Sobolev-type inequalities for a cubic potential on the line

(a) A particle on the line has H = −d²/dx² + V with V = |x|³ (ħ²/2m = 1). E₀ is its lowest energy. Bound E₀ from below by integrals over the classically allowed region.
(b) E₀ is its lowest energy among odd states. The rest is as in (a).

Bounds are rounded outwards (lower ones down, upper ones up), and integrals are rounded up. Gaps and percentages come from the rounded numbers as printed.

(a) The ground state has no node, so work among even states. By symmetry all formulas are written for x > 0.

On the line, a well −v binds with energy at most κ², where κ^(2p − 1) = Cₚ∫vᵖ, C₁ = 1/2, C₂ = 3/16 and C₃ = 5/36 (Keller's sharp form of Sobolev's inequality). V increases, so with μ = V(R) it is at least μ − v, where v = μ − V on |x| < R and 0 elsewhere.

With x = Rs, μ − V = a(1 − s³), where a = R³. With Iₚ = ∫vᵖ over (0, R), E₀ ≥ μ − (2CₚIₚ)^(2/(2p − 1)).

I₁ = R(3a/4) = 3R⁴/4. At R = 1 that is at most 0.75, so E₀ ≥ 1 − (0.75)² = 7/16 = 0.4375.

I₂ = R(9a²/14) = 9R⁷/14. At R = 1.4 that is at most 6.777, so E₀ ≥ 1.4³ − ((3/8)·6.777)^(2/3) > 0.8817.

I₃ = R(81a³/140) = 81R¹⁰/140. At R = 1.5 that is at most 33.37, so E₀ ≥ 1.5³ − ((5/18)·33.37)^(2/5) > 0.9381.

Upper bound. The mean energy of any trial state is at least E₀. The state ψ = e^(−a²x²/2) has ⟨xⁿ⁺²⟩/⟨xⁿ⟩ = (n + 1)/(2a²) and ⟨x⟩ = 1/(√π·a), and kinetic energy a²/2. So ⟨H⟩ = a²/2 + 1/(√π·a³), which has a minimum near a = 1.11, and a = 9/8 gives E₀ ≤ 81/128 + 512/(729√π) < 1.0291.

So 0.9381 ≤ E₀ ≤ 1.0291, a gap of 8.9% of the zero-point energy. Numerically (uncertified) E₀ ≈ 1.02295. On the same scale the lower bounds 0.4375, 0.8817 and 0.9381 miss it by 57%, 14% and 8.3%, and the upper by 0.60%.

(b) Writing ψ = xf(|x|) makes f a radial function in 3 dimensions, with ∇²f = f″ + 2f′/x and weight x². Below, x stands for |x|.

In the variable ln x, H ≥ μ says that the well x²(μ − V) binds with κ ≤ 1/2. V increases, so for μ = V(R) it is enough that Cₚ∫x^(2p − 1)(μ − V)ᵖ dx over (0, R) is at most (1/2)^(2p − 1).

With x = Rs, μ − V = a(1 − s³), where a = R³. Let Iₚ = ∫x^(2p − 1)(μ − V)ᵖ over (0, R).

I₁ = R²(3a/10) = 3R⁵/10. At R = 1.25 that is at most 0.9156, within the allowed 1, so E₀ ≥ 1.25³ = 125/64 > 1.953.

I₂ = R⁴(9a²/140) = 9R¹⁰/140. At R = 1.25 that is at most 0.5988, within the allowed 2/3, so E₀ ≥ 1.25³ = 125/64 > 1.953.

I₃ = R⁶(a³/60) = R¹⁵/60. At R = 1.15 that is at most 0.1357, within the allowed 9/40, so E₀ ≥ 1.15³ = 12167/8000 > 1.520.

Upper bound. The state f = e^(−a²x²/2) has ⟨xⁿ⁺²⟩/⟨xⁿ⟩ = (n + 3)/(2a²) and ⟨x⟩ = 2/(√π·a), and kinetic energy 3a²/2. So ⟨H⟩ = 3a²/2 + 4/(√π·a³), which has a minimum near a = 1.18, and a = 6/5 gives E₀ ≤ 54/25 + 125/(54√π) < 3.466.

So 1.953 ≤ E₀ ≤ 3.466, a gap of 44% of the height above the bottom of the well. Numerically (uncertified) E₀ ≈ 3.4506. On the same scale the lower bounds 1.953, 1.953 and 1.520 miss it by 43%, 43% and 56%, and the upper by 0.45%.